Barta bounds for the 4fφ level of NaLi¹³⁺ at R = 1

An electron in ℝ³ has H = −½Δ − 11/r_A − 3/r_B in atomic units, with A and B fixed 1 apart. With ξ = r_A+r_B and η = r_B−r_A, 4fφ is ρ³e^(3iφ)f(ξ)g(η), in cylindrical ρ and φ, where f has no node and g has no node. We enclose its energy E without any integral.

Bounds are rounded outwards (lower ones down, upper ones up). Gaps come from the printed bounds.

The atomic ψ = ρ³e^(3iφ)exp(−(11/4)r_A) has Hψ/ψ = −121/32 − 3/r_B, which has no floor. With both cusps, ρ³e^(3iφ)exp(−(11/4)r_A − (3/4)r_B) has Hψ/ψ = −65/16 − (33/16)cos θ, where AB subtends θ at the electron, so −49/8 ≤ E ≤ −2.

For E = −2p², 2r_Ar_B(H−E) acts on fg as the sum of
X = −(ξ²−1)∂² − 8ξ∂ + p²(ξ²−1) − 14ξ and Y = −(1−η²)∂² + 8η∂ + p²(1−η²) − 8η.
X's lowest eigenvalue α and Y's lowest β grow with p and cancel at 4fφ, so α + β ≥ 0 at some p proves E ≥ −2p². By Barta's inequality they lie within the ranges of Xf/f and Yg/g for positive trial functions.

From below, take p = 1.679, t = (ξ−1)/(ξ+1) in [0,1), and f = (ξ+1)^(0.17) e^(−1.679ξ)h(t). Then Xf/f has the term (3.358×4.17 − 14)ξ ≥ 0.00286, and the rest is −1.2509 − 0.5389t − [t(1−t)²h″ + (4 − 8.376t − 2.34t²)h′]/h. Put h = exp(∫v dt) with v = 0.052. That makes the rest
−1.4589 − 0.1061t + 0.1271t² − 0.0027t³,
whose turning and end values are −1.4589 at t = 0, −1.4812 at 0.42 and −1.4405 at 1. Adding the ξ term's 0.00286, α ≥ −1.479.
Put g = exp(∫v dη) with v = 1.026 + 0.214η. Then Yg/g = 2.8190 − 8η − 2.8190η² − (1−η²)(1.2667 + 0.4391η + 0.0458η²) + 8η(1.026 + 0.214η)
= 1.5524 − 0.2311η + 0.1138η² + 0.4391η³ + 0.0458η⁴,
whose turning and end values are 1.5040 at η = −1, 1.6451 at −0.54, 1.5048 at 0.34 and 1.9200 at 1. So β ≥ 1.504, α + β ≥ 0.025, and E ≥ −2(1.679)² ≥ −5.639. Here and below, coefficients are shown rounded, but each step and value uses the exact ones.

From above, take p = 1.67, and f = (ξ+1)^(0.19) e^(−1.67ξ)h(t). Then Xf/f has the term (3.34×4.19 − 14)ξ ≤ −0.0054, and the rest is −1.3946 − 0.6061t − [t(1−t)²h″ + (4 − 8.3t − 2.38t²)h′]/h. Put h = exp(∫v dt) with v = 0.06. That makes the rest
−1.6346 − 0.1117t + 0.15t² − 0.0036t³,
whose turning and end values are −1.6346 at t = 0, −1.6556 at 0.38 and −1.5999 at 1. Adding the ξ term's −0.0054, α ≤ −1.605.
Put g = exp(∫v dη) with v = 1.05 + 0.15η. Then Yg/g = 2.7889 − 8η − 2.7889η² − (1−η²)(1.2525 + 0.315η + 0.0225η²) + 8η(1.05 + 0.15η)
= 1.5364 + 0.085η − 0.3589η² + 0.315η³ + 0.0225η⁴,
whose turning and end values are 0.8000 at η = −1, 1.5422 at 0.15, 1.5290 at 0.57 and 1.6000 at 1. So β ≤ 1.600, α + β ≤ −0.005, and E ≤ −2(1.67)² ≤ −5.577.

At p = 1.679, α's floor −1.479 becomes −1.79 without the coefficient 0.052. At p = 1.679, β's floor 1.504 becomes −6.29 without the coefficient 1.026 and −0.21 without the coefficient 0.214. Without (ξ+1)^(0.17), Xf/f would fall like −0.568ξ and give no bound.

Tuning p and the polynomials in the two exponents, of the listed degrees in t and η, gives these bounds on E. It starts from a fit to the finite-difference results below. The slack is how far the floors lie under α and β at the true p.
degrees | lower | upper | gap/(−E) | slack under α, β | time
0, 0 | −10.5 | −3.6 | 123% | 0.3, 10 | 3 ms
0, 1 | −6.14 | −5.49 | 12% | 0.3, 2 | 20 ms
1, 2 | −5.630 | −5.601 | 0.52% | 0.002, 0.04 | 50 ms
1, 3 | −5.6184 | −5.6085 | 0.18% | 0.002, 0.004 | 50 ms
2, 4 | −5.616949 | −5.616857 | 0.0016% | 0.0001, 2×10⁻⁵ | 60 ms
3, 6 | −5.6169082 | −5.6169055 | 4.8×10⁻⁵% | <10⁻⁶, 2×10⁻⁶ | 80 ms

Finite differences, uncertified, give E ≈ −5.61691 and α = −β ≈ −1.540. At degree 2, the best Yg/g touches its floor at −1.00 (weight 0.08) and 0.33 (weight 0.92), the weights being the Lagrange multipliers of the search for the highest floor. As a distribution these have ⟨η⟩ = 0.22 and ⟨η²⟩ = 0.18, against the true 0.23 and 0.15.